Ground state of 12 particles with the Yukawa repulsion exp(−0.5r)/r in a 3D harmonic trap

12 identical classical particles move in 3 dimensions, each with the energy U = ρ²/2 at distance ρ from the centre. Each of the 66 pairs adds v = exp(−0.5r)/r, with r the straight-line distance. Enclose the lowest energy E₀ over all configurations.

Bounds are rounded outwards (lower ones down, upper ones up). Gaps come from the printed bounds.

The tangent in r² at r = 2.06 gives v ≥ 0.3492 − 0.041452r² (rounded outwards). As Σ_pairs r² ≤ 12 Σρ², each particle is left with U − 0.497424ρ² ≥ 0, and E₀ ≥ 23.04.

The best of 600 numerical descents (point group Ih), with its particles grouped by ρ, and with distances and energies from the unrounded positions:
particles | ρ | nearest r | ΣU | Σv within
12 | 1.451 | 1.526 | 12.62959 | 13.19414
The total, verified and rounded up, gives E₀ ≤ 25.8238.

Let K(x, x′) = Σ_m K_m(ρ, ρ′) P_m(cos γ), with Legendre polynomials of the angle γ at the centre. If each K_m is a positive semidefinite form in a few functions of ρ, then Σ_ij K, with i = j included, is a sum of squares. Subtracting it and sharing the one-body terms among the pairs gives E₀ ≥ 66 min [v − 2K(x, x′) + W(x) + W(x′)] with W = [U − K(x, x)]/11. With functions adapted to the trial configuration above, a semidefinite program picks K at sampled positions, and the minimum is then bounded rigorously on small cells, and far out by the growth of U. Its dual, the relaxed optimum, is a pair distribution that no configuration need have. The table gives its (uncertified) particle count and mean ρ. Gaps are relative to 12a|v′(a)| = 6.44, with a = 1.53 the median nearest distance.
functions for m = 0, 1, … | relaxed optimum | lower bound | gap | seconds
3 1 1 | 12 at 1.36 | 24.34 | 23% | 5.1
4 2 1 1 | 12 at 1.41 | 25.494 | 5.1% | 5.7
4 2 2 1 1 1 | 12 at 1.44 | 25.7514 | 1.1% | 6.3
5 3 3 2 2 1 1 1 | 12 at 1.45 | 25.8226 | 0.019% | 6.2

A harmonic costs nothing on a thin shell where its own sum vanishes. On the trial's largest row, the unrounded angles give Σ_ij P_m(cos γ) = 0, 0, 0, 0, 0, 63.36, 0 for m = 1 to 7. Most of the best kernel's gap of 0.0012 is lost in passing from sampled positions to whole cells.

In all, 25.8226 ≤ E₀ ≤ 25.8238, a gap of 0.019% against the tangent's 43%.